A donor in a parabolic wire and a transverse magnetic field

The confinement has ω_x = 0.25 and ω_z = 0.25, and B = 1 lies along z. In effective atomic units and without spin, H = ½(p + A)² + 0.03125x² + 0.03125z² − 1/r, with A = (0, x, 0). Enclose E, the lowest level with even parity under (x, y) → (−x, −y) and even parity under z → −z, in the 3D continuum.

Bounds, including intermediate ones, are rounded outwards (lower ones down, upper ones up). Gaps and percentages come from the printed numbers.

Expanded, H = H₀ − 1/r with H₀ = ½p² + 0.53125x² + 0.03125z² + x p_y. Its normal modes have Ω⁴ − 1.0625Ω² = 0, or Ω = 0 and 1.0308; Ω = 0.25 along z. So its spectrum in the sector starts at E₀ ≈ 0.6404.

By the diamagnetic inequality, 0.425(p + A)² − 1/r ≥ −0.5/0.85. The rest of H is at least 0.1376, so E ≥ −0.4507. Giving 0.027p² to the attraction puts its level n = 1 at −0.5/0.054. Then H₀ − 0.027p² has Ω⁴ − 1.00513Ω² = 0, or Ω = 0 and 1.0026; Ω = 0.24316 along z, so it's at least 0.6228. Together, E ≥ −8.6365. From above, the trial function e^(−λr) with nℓ, m = 1s, 0 has ⟨H⟩ = 0.5λ² − λ + 0.5625/λ², and λ = 1.4 gives E ≤ −0.1330.

To prove E ≥ ε, show that H − ε has no negative eigenvalue. For a share t of the kinetic energy, write H − ε = [t(p² + λ²)/2 − 1/r] + W. The bracket is diagonal in the Sturmians, which are Coulomb functions with the common exponent λ and ⟨1/r⟩ = 1. Its entries are tλn − 1, with n = radial nodes + ℓ + 1, so only the first few are negative. If W ≥ 0, then W ≥ WP(PWP)⁻¹PW for any projector P (Aronszajn), and with P on a few Sturmians that leaves a finite matrix. For one function φ, with w = ⟨s, Wφ⟩ on each Sturmian s, the determinant changes sign, so that one negative eigenvalue is lifted, if ⟨φ, Wφ⟩ + Σw²/(tλn − 1) < 0. Sturmians left out of a table have w = 0.

Take t = 0.051, λ = 12 and ε = −3.1. Then H₀ − 0.0255p² has Ω⁴ − 1.00831Ω² = 0, or Ω = 0 and 1.00415; Ω = 0.243542 along z, so it's at least 0.62384. That is at least ε + tλ²/2 = 0.572, so W ≥ 0. For the single Sturmian φ with nℓ, m = 1s, 0,
  Wφ = [11.388/r − 68.9 + 0.53125x² + 0.03125z² + x p_y]φ.
The table has each operator's element between s and φ at λ = 1. By scaling, w is their sum with the weights −68.9/12 ≈ −5.7417, 0.53125/12³ ≈ 3.0744e-4, 0.03125/12³ ≈ 1.8084e-5 and 1/12 ≈ 0.083333, plus 11.388 for s = φ.
s (nℓ, m) | overlap | x² | z² | x p_y | w | tλn − 1 | w²/(tλn − 1)
1s, 0 | 1 | 1 | 1 | 0 | 5.647 | −0.388 | −82.19
2s, 0 | −√2/2 | −3√2/2 | −3√2/2 | 0 | 4.059 | 0.224 | 73.55
3s, 0 | 0 | √3 | √3 | 0 | 5.638e-4 | 0.836 | 3.8e-7
3d, 2 | 0 | 3/2 | 0 | 1/2 | 0.04213 | 0.836 | 0.0021
3d, 0 | 0 | −√6/2 | √6 | 0 | −3.322e-4 | 0.836 | 1.3e-7
3d, −2 | 0 | 3/2 | 0 | −1/2 | −0.04121 | 0.836 | 0.0020
4s, 0 | 0 | −1/2 | −1/2 | 0 | −1.628e-4 | 1.448 | 1.8e-8
4d, 2 | 0 | −√6/4 | 0 | 0 | −1.883e-4 | 1.448 | 2.4e-8
4d, 0 | 0 | 1/2 | −1 | 0 | 1.356e-4 | 1.448 | 1.3e-8
4d, −2 | 0 | −√6/4 | 0 | 0 | −1.883e-4 | 1.448 | 2.4e-8
The last column and ⟨φ, Wφ⟩ = 5.647 add up to −3.0 < 0. That lifts the bracket's only negative entry, so E ≥ −3.1.

Now P takes all Sturmians with n ≤ N. The upper bound is Rayleigh–Ritz's in the same shells, with its own λ, and both are checked in interval arithmetic.
N | functions | λ | t | lower | upper | gap/binding | seconds, given λ
1 | 1 | 12 | 0.051 | −3.1 | −0.13 | 3.2 | 0.01
2 | 2 | 9 | 0.05 | −1.5 | −0.16 | 1.4 | 0.01
3 | 6 | 7 | 0.054 | −0.71 | −0.265 | 0.48 | 0.01
5 | 19 | 6 | 0.055 | −0.368 | −0.2887 | 0.085 | 0.02
7 | 44 | 6 | 0.0517 | −0.309 | −0.2929 | 0.017 | 0.03
10 | 110 | 6 | 0.051 | −0.2955 | −0.29377 | 0.0019 | 0.05
14 | 280 | 4 | 0.054 | −0.293905 | −0.2938542 | 5.4e-5 | 0.2
17 | 489 | 4 | 0.054 | −0.2938598 | −0.2938567 | 3.3e-6 | 0.7
With E₀ ≈ 0.640388203, the binding energy obeys 0.9342449 ≤ E₀ − E ≤ 0.9342481, and relative gaps use its lower end. The earlier lower bounds fall short of the best upper one by 17% (diamagnetic inequality), 893% (shared kinetic energy) and 300% (one-function projection).

Perturbation theory from −1/2 adds 0.5625 at first order, and −1161/1024 (ℓ = 0) and −583/512 (ℓ = 2) at second order. Its total, −2.21, is below the best lower bound by 205% of the binding energy.

Keeping only the lowest angular momenta, at N = 14 and the same λ, with t searched afresh:
max ℓ | its weight in ψ at N = 17 (uncertified) | lower | upper
0 | 0.9317 | none found | −0.167
2 | 0.0631 | −0.55 | −0.279
4 | 0.0047 | −0.323 | −0.2919
6 | 4.2e-4 | −0.2982 | −0.29358
8 | 4.4e-5 | −0.29455 | −0.293816

The best Ritz function's moments (uncertified), with the first trial's in brackets, are ⟨1/r⟩ ≈ 1.24 (1.40), ⟨x²⟩ ≈ 0.490 (0.510), ⟨y²⟩ ≈ 0.530 (0.510), ⟨z²⟩ ≈ 0.634 (0.510) and ⟨L_z⟩ ≈ 0.0190 (0).

Other levels, bounded the same way:
sector | level | lower | upper | level − E ≥ | ≤
even m, odd in z | 1 | 0.42637 | 0.42657 | 0.72022 | 0.72043
odd m, even in z | 1 | 0.13259 | 0.13336 | 0.42644 | 0.42722
odd m, odd in z | 1 | 0.5397 | 0.5416 | 0.8335 | 0.8355

The sector's lowest level of H + gz² is concave in g, and its slope is the mean ⟨z²⟩. So the chords between lower bounds at ±g and E ≤ −0.2938567 enclose that mean.
g | lower at g | lower at −g | mean ≥ | ≤
0.009 | −0.2882400 | −0.2996658 | 0.624 | 0.646
0.0009 | −0.2932899 | −0.2944316 | 0.6297 | 0.6388
0.00009 | −0.2938027 | −0.2939169 | 0.600 | 0.669